Boundary terms in a cluster bound for the spinless t–V model on a two-dimensional net with triangles, 10-rings and four sites per cell at n = 3/8

Spinless fermions move on an infinite two-dimensional lattice with sites A, B, C and D in each cell. Each cell's bonds, with the far end's cell offset in brackets, are of four types:
  α: A–D, C–A(1,1)
  β: B–C, B–D
  γ: C–D
  δ: B–B(0,1)
Coordination numbers are 2 for A, 4 for B, and 3 for C and D.

  H = Σ_bonds [−t T_ij + V n_i n_j],

with T_ij = c†_i c_j + h.c. and n_i = c†_i c_i. Here t = 1 and V = 1. There are n = 3/8 fermions per site, or 3/2 per cell, and e is the ground-state energy per site.

Take the cluster B00 C00 D00 B10 A11 B11 C11 D11 B12, with sites numbered 1 to 9 in that order. Sites are named by position, so B10 is site B of cell (1,0). Which equalities between the means of equivalent operators raise its lower bound on e most, starting from equal weights?

Bounds are rounded outwards (lower ones down, upper ones up). Gaps and percentages come from the printed numbers.

Averaging a ground state over the lattice's symmetries keeps its energy and gives equivalent terms equal means. The equivalent sites are C ~ D. So if a cluster operator h has the same total coefficient, for each type of term, as one cell of H − μ Σ n_i, then 4e − 1.5μ = ⟨h⟩, which is at least the lowest level λ of h over all sectors of particle number. Each bound has its own best μ, and a cluster's means refer to a mixture of the lowest states of h with the right density. The cluster has the bonds α 25 58, β 12 13 67 68, γ 23 78, δ 46 69. Equal weights give
  h = −(T_25 + T_58) − 0.5(T_12 + T_13 + T_23 + T_46 + T_67 + T_68 + T_69 + T_78) + (n_2 n_5 + n_5 n_8) + 0.5(n_1 n_2 + n_1 n_3 + n_2 n_3 + n_4 n_6 + n_6 n_7 + n_6 n_8 + n_6 n_9 + n_7 n_8) − μ[n_5 + 0.25(n_1 + n_4 + n_6 + n_9) + 0.5(n_2 + n_3 + n_7 + n_8)],
and e ≥ −0.7539 at μ ≈ 0.55. The largest sector has 126 states. Some of the means that should agree are (uncertified)
  T_25 0.555, T_58 0.738;
  n_2 n_5 0.073, n_5 n_8 0.043;
  T_12 0.445, T_13 0.799, T_67 0.557, T_68 0.282;
  n_1 n_2 0.052, n_1 n_3 0.00004, n_6 n_7 0.011, n_6 n_8 0.116;
  T_23 0.488, T_78 0.337;
  n_2 n_3 0.068, n_7 n_8 0.035;
  n_1 0.357, n_4 0.186, n_6 0.432;
  n_2 0.294, n_3 0.446, n_7 0.211, n_8 0.335.

Upper bounds come from trial states. Uncorrelated sites, filled at random, have energy 27/128. A Hartree–Fock state with about equal densities on equivalent sites gives e ≤ −0.6119. Separate strips holding 11/12 of the bonds, in matrix-product states of bond dimension 50, give e ≤ −0.5974. A gap is the distance from a lower bound to −0.6119, relative to the energy 27/128 + 0.6119 ≈ 0.8228 gained over the uncorrelated sites.

If operators F and G are equivalent in the lattice, a multiple of F − G may be added to h, and the best one forces ⟨F⟩ = ⟨G⟩. Below, operators are averaged over the permutations generated by (4 9). For the five types of operator whose means disagree most, among simple ones on up to three orbitals, imposing just the most violated relation gives
  T_13 − T_68, with mean 0.517: e ≥ −0.7124;
  T_47 − T_48, with mean 0.257: e ≥ −0.7422;
  n_6 − n_4, with mean 0.246: e ≥ −0.7477;
  n_3 − n_7, with mean 0.235: e ≥ −0.7463;
  n_3 T_58 − n_7 T_25, with mean 0.195: e ≥ −0.7463.
Each step below makes such trials and keeps the best, reoptimizing all coefficients. An arrow is a translation, and ~ another symmetry.
step | F | G | their sites | ⟨F⟩, ⟨G⟩ before | both after | lower bound | its rise as a share of the starting gap
1 | T_13 | T_68 | B00 D00 → B11 D11 | 0.799, 0.282 | 0.470 | −0.7124 | 29%
2 | n_6 | n_1 | B11 → B00 | 0.421, 0.129 | 0.372 | −0.7034 | 6.3%
3 | n_8 | n_7 | D11 ~ C11 | 0.409, 0.221 | 0.355 | −0.6986 | 3.4%
4 | n_7 T_25 | n_3 T_58 | C11 C00 A11 ~ D00 A11 D11 | 0.258, 0.127 | 0.221 | −0.6935 | 3.6%
5 | T_36 | T_17 | D00 B11 ~ B00 C11 | −0.005, −0.229 | −0.080 | −0.6913 | 1.5%
6 | n_2 | n_3 | C00 ~ D00 | 0.381, 0.315 | 0.352 | −0.6899 | 1.0%
7 | n_1 n_2 | n_1 n_3 | B00 C00 ~ B00 D00 | 0.070, 0.025 | 0.056 | −0.6883 | 1.1%
8 | n_3 T_67 | n_7 T_13 | D00 B11 C11 ~ C11 B00 D00 | 0.160, 0.111 | 0.135 | −0.6876 | 0.5%
9 | T_15 | T_56 | B00 A11 ~ A11 B11 | 0.109, 0.054 | 0.071 | −0.6872 | 0.3%
10 | T_26 | T_18 | C00 B11 ~ B00 D11 | −0.073, −0.109 | −0.088 | −0.6870 | 0.1%
11 | n_2 T_15 | n_8 T_56 | C00 B00 A11 ~ D11 A11 B11 | −0.080, −0.090 | −0.086 | −0.6868 | 0.1%
12 | n_3 T_15 | n_7 T_56 | D00 B00 A11 ~ C11 A11 B11 | −0.002, −0.015 | −0.012 | −0.6867 | 0.1%

Steps 4, 5, 8, 9, 10, 11 and 12 bring in operators that h did not contain. Rounded to three decimals, the final certificate, at μ = 0.07, adds to h
  0.609(T_13 − T_68) + 0.229(n_6 − n_1) + 0.243(n_8 − n_7) − 0.031(n_7 T_25 − n_3 T_58) + 0.057(T_36 − T_17) + 0.275(n_2 − n_3) + 0.215(n_1 n_2 − n_1 n_3) + 0.098(n_3 T_67 − n_7 T_13) + 0.008(T_15 − T_56) + 0.068(T_26 − T_18) + 0.202(n_2 T_15 − n_8 T_56) + 0.079(n_3 T_15 − n_7 T_56).
With 0, 1, 2, … fermions the lowest levels are about 0.00, −1.81, −2.79, −2.852, −2.852, −2.73, −2.58, −1.15, 1.93, 5.72. The proved minimum gives e ≥ [−2.8518 + 0.07 × 1.5]/4 = −0.6867.

Optimizing the weights of H's terms imposes 15 relations and gives −0.6884. Whole families add to that:
family | more relations | lower bound | share of that gap closed
+ n_k T_ij | 58 | −0.6860 | 3.1%
+ T_ij | 6 | −0.6864 | 2.6%
+ n_k n_i n_j | 18 | −0.6876 | 1.0%
+ n_i n_j | 6 | −0.6881 | 0.4%
+ the families on up to two orbitals together | 12 | −0.6864 | 2.6%
+ the families on up to three orbitals together | 88 | −0.6860 | 3.1%
The single families' largest mismatches at the optimized weights are n_5 T_36 −0.021 against n_5 T_17 −0.107; T_36 −0.026 against T_17 −0.185; n_3 n_5 n_6 0.065 against n_1 n_5 n_7 0.058; n_3 n_6 0.125 against n_1 n_7 0.117.
The last row took 2 s from a warm start, and the twelve chosen relations reach 99% of its gain over their starting point.

The gap 0.0741 of the best bound splits among the terms of H by the difference of their uncertified means:
term | coefficient per site | mean in the bound | in the best trial state | part of the gap
T_ij on α bonds | −0.5 | 0.5826 | 0.5611 | 0.011
n_i n_j on α bonds | 0.5 | 0.0574 | 0.0857 | 0.014
T_ij on β bonds | −0.5 | 0.4425 | 0.4764 | −0.017
n_i n_j on β bonds | 0.5 | 0.0632 | 0.0593 | −0.002
T_ij on γ bonds | −0.25 | 0.5388 | 0.4805 | 0.015
n_i n_j on γ bonds | 0.25 | 0.0395 | 0.0683 | 0.007
T_ij on δ bonds | −0.25 | 0.4915 | 0.3303 | 0.040
n_i n_j on δ bonds | 0.25 | 0.0559 | 0.0796 | 0.006

Result: −0.6860 ≤ e ≤ −0.6119, a gap of 9.0%. The lower bound comes from adding the family n_k T_ij, by a separate certificate that is not shown.